Handy–Bessis bounds for the potential 0.1r⁴ (two dimensions, ℓ = 0)

A particle in two dimensions has H = p² + V(r), with V = 0.1r⁴ and ħ = 2m = 1. Its angular momentum is ℓ = 0. Bound the lowest level of this sector, E₀.

Bounds, including derived ones, are rounded outwards (lower ones down, upper ones up). Widths and widening factors come from the printed numbers.

The reduced radial function u obeys −u″ + Uu = Eu, with U = −0.25r⁻² + 0.1r⁴, and vanishes at the origin like √r. The lowest state has no node, so μₜ = ∫rᵗ Gu dr, with G = √r, are the moments of a positive measure. For a test function Gh, (H − E)Gh = GR with
  R = −h″ − r⁻¹h′ + (0.1r⁴ − E)h.
At E = E₀, ∫GRu dr = 0. Taking h = rᵗ gives
  0.1μₜ₊₄ − Eμₜ − t²μₜ₋₂ = 0
With μ₀ = 1, in terms of E, μ₁, μ₋₁, μ₂ and μ₃,
  μ₄ = 10E
  μ₅ = 10Eμ₁ + 10μ₋₁
  μ₆ = 40 + 10Eμ₂
  μ₇ = 90μ₁ + 10Eμ₃

Their Hankel matrix must be positive, also when weighted by r⁻¹. For instance,
  μ₂μ₄ − μ₃² = 10Eμ₂ − μ₃² ≥ 0
  μ₃μ₅ − μ₄² = −100E² + 10Eμ₁μ₃ + 10μ₃μ₋₁ ≥ 0
Where that fails, some h has R > 0, which the integral above forbids at E₀. At E = −0.5,
  h = 1
  h′ = 0
  h″ = 0
  R = 0.1r⁴ + 0.5
R is positive for r > 0, term by term. As h > 0 too, the local energy E + R/h exceeds E, and E₀ > −0.5 (Barta).
At E = 1.4,
  h = r⁴ − 10r³ + 30r² − 14r − 37
  h′ = 4r³ − 30r² + 60r − 14
  h″ = 12r² − 60r + 60
  R = 0.1r⁸ − r⁷ + 3r⁶ − 1.4r⁵ − 5.1r⁴ + 14r³ − 58r² + 109.6r − 68.2 + 14r⁻¹
R is positive for r > 0, with minimum 1.1 at r ≈ 2.06. Here h changes sign at r ≈ 2.67. Kept only where h < 0, so that hR < 0, the test function is a trial state of energy below E, so E₀ < 1.4.
The table has the best bounds found as more moments are used, each with an exactly checked h. Diagonalization guides the search for E. The interval's width is relative to the first excitation energy in this sector, E₁ − E₀ ≈ 3.33.

moments up to | matrix size | E₀ | width | seconds
r⁴ | 3 | ≥ −0.1 | — | 0.05
r⁶ | 4 | ≥ 0.5 | — | 0.06
r⁸ | 5 | [0.92, 1.32] | 0.12 | 0.09
r¹⁰ | 6 | [1.046, 1.136] | 0.027 | 0.08
r¹² | 7 | [1.078, 1.098] | 0.0060 | 0.1
r¹⁴ | 8 | [1.0868, 1.0905] | 0.0011 | 0.1
r¹⁶ | 9 | [1.08795, 1.08864] | 2.1×10⁻⁴ | 0.1
r²⁰ | 11 | [1.088355, 1.088381] | 7.8×10⁻⁶ | 0.2
r²⁴ | 13 | [1.0883725, 1.08837343] | 2.8×10⁻⁷ | 0.3

With moments up to r¹⁰: leaving out the matrix weighted by r⁻¹ widens the interval to [0.87, 1.17], by a factor of 3.3. Any positive factor may multiply both the measure and the test function, which changes the recursion. With moments up to r¹⁰, and factors scaled to the diagonalized state's size:

factor | E₀ | width
exp(−0.4r) | [1.01, 1.112] | 0.031
exp(−r) | [1.047, 1.138] | 0.027
exp(−2r) | [1.03, 1.16] | 0.039
exp(−0.15r²) | [1.057, 1.095] | 0.011
exp(−0.4r²) | [1.0852, 1.098] | 0.0038
exp(−r²) | [−4.4, 1.26] | 1.7

With the factor exp(−0.4r²),
  R = −h″ + (1.6r − r⁻¹)h′ + (0.1r⁴ − 0.64r² + 1.6 − E)h
  0.1μₜ₊₄ − 0.64μₜ₊₂ + [1.6(t + 1) − E]μₜ − t²μₜ₋₂ = 0
At E = 1,
  h = r⁴ − 20r³ + 130r² − 10r + 760
  h′ = 4r³ − 60r² + 260r − 10
  h″ = 12r² − 120r + 260
  R = 0.1r⁸ − 2r⁷ + 12.36r⁶ + 11.8r⁵ − 0.2r⁴ − 101.6r³ − 8.4r² + 158r − 64 + 10r⁻¹
R is positive for r > 0, with minimum 2.8 at r ≈ 1.31. Also h > 0, so E₀ > 1.
At E = 1.1,
  h = r⁴ − r³ − 4.65r² − 0.3r − 42.5
  h′ = 4r³ − 3r² − 9.3r − 0.3
  h″ = 12r² − 6r − 9.3
  R = 0.1r⁸ − 0.1r⁷ − 1.105r⁶ + 0.61r⁵ + 5.626r⁴ − 5.108r³ − 6.005r² + 8.37r − 2.65 + 0.3r⁻¹
R is positive for r > 0, with minimum 0.033 at r ≈ 1.04. Here h changes sign at r ≈ 3.43, so E₀ < 1.1.

moments up to | E₀ with this factor | width | seconds
r⁴ | ≥ 0.5 | — | 0.05
r⁶ | [0.95, 1.54] | 0.18 | 0.06
r⁸ | [1.02, 1.098] | 0.023 | 0.07
r¹⁰ | [1.0852, 1.098] | 0.0038 | 0.09
r¹² | [1.0877, 1.0893] | 4.8×10⁻⁴ | 0.1
r¹⁴ | [1.08821, 1.08843] | 6.6×10⁻⁵ | 0.1
r¹⁶ | [1.0883695, 1.088398] | 8.6×10⁻⁶ | 0.2
r²⁰ | [1.08837314, 1.08837360] | 1.4×10⁻⁷ | 0.2

Together, these bounds put E₀ in [1.08837314, 1.08837343]. E₀ is concave in the coefficient of r⁴ in V, with slope ⟨r⁴⟩. The same method gives E₀ ≥ 1.0508126 at 0.09 and E₀ ≥ 1.1235059 at 0.11. The chords to E₀ ≤ 1.08837343 at 0.1 put ⟨r⁴⟩ in [3.51, 3.76], and diagonalization gives 3.63.

Perturbation theory about the oscillator 0.64r², whose lowest state is √r exp(−0.4r²), multiplies that state by 1 + h₁ + h₂ + …, with
  h₁ = (39r² − 5r⁴)/320
  h₂ = (15255r² + 12177r⁴ − 3680r⁶ + 300r⁸)/2457600
Its partial sums, of the terms as rounded, compare with the best bounds on E₀ as follows.

order | energy term | sum | (sum − nearer bound)/(E₁ − E₀)
0 and 1 | 1.1125 | 1.112500 | 0.0072
2 | −1017/40960 ≈ −0.024829 | 1.087671 | −2.1×10⁻⁴
3 | ≈ 0.001798 | 1.089469 | 3.3×10⁻⁴
4 | ≈ −0.002705 | 1.086764 | −4.8×10⁻⁴
5 | ≈ 0.004216 | 1.090980 | 7.8×10⁻⁴
6 | ≈ −0.007555 | 1.083425 | −0.0015

Let E* be the lowest level for ℓ = 1. With test functions r^(3/2) exp(−0.4r²) h,
  R = −h″ + (1.6r − 3r⁻¹)h′ + (0.1r⁴ − 0.64r² + 3.2 − E)h
  0.1μₜ₊₄ − 0.64μₜ₊₂ + [1.6(t + 2) − E]μₜ − t(t + 2)μₜ₋₂ = 0
  μ₄ = −32 + 10E + 6.4μ₂
  μ₅ = −48μ₁ + 10Eμ₁ + 30μ₋₁ + 6.4μ₃
  μ₆ = −124.8 + 64E − 23.04μ₂ + 10Eμ₂
At E = 2.4,
  h = r⁴ − 10r³ + 26r² − 16r + 80
  h′ = 4r³ − 30r² + 52r − 16
  h″ = 12r² − 60r + 52
  R = 0.1r⁸ − r⁷ + 1.96r⁶ + 4.8r⁵ − 1.44r⁴ − 45.76r³ + 28.8r² + 111.6r − 144 + 48r⁻¹
R is positive for r > 0, with minimum 1.5 at r ≈ 0.758. Also h > 0, so E* > 2.4.
At E = 2.55,
  h = r⁴ + 4r³ − 15r² − 2r − 115
  h′ = 4r³ + 12r² − 30r − 2
  h″ = 12r² + 24r − 30
  R = 0.1r⁸ + 0.4r⁷ − 2.14r⁶ − 2.76r⁵ + 5.15r⁴ + 23.08r³ − 8.15r² − 64.5r + 45.25 + 6r⁻¹
R is positive for r > 0, with minimum 0.25 at r ≈ 1.23. Here h changes sign at r ≈ 3.42, so E* < 2.55.
Moments up to r²⁰ put E* in [2.50377833, 2.5037790], and E* − E₀ in [1.41540490, 1.41540586].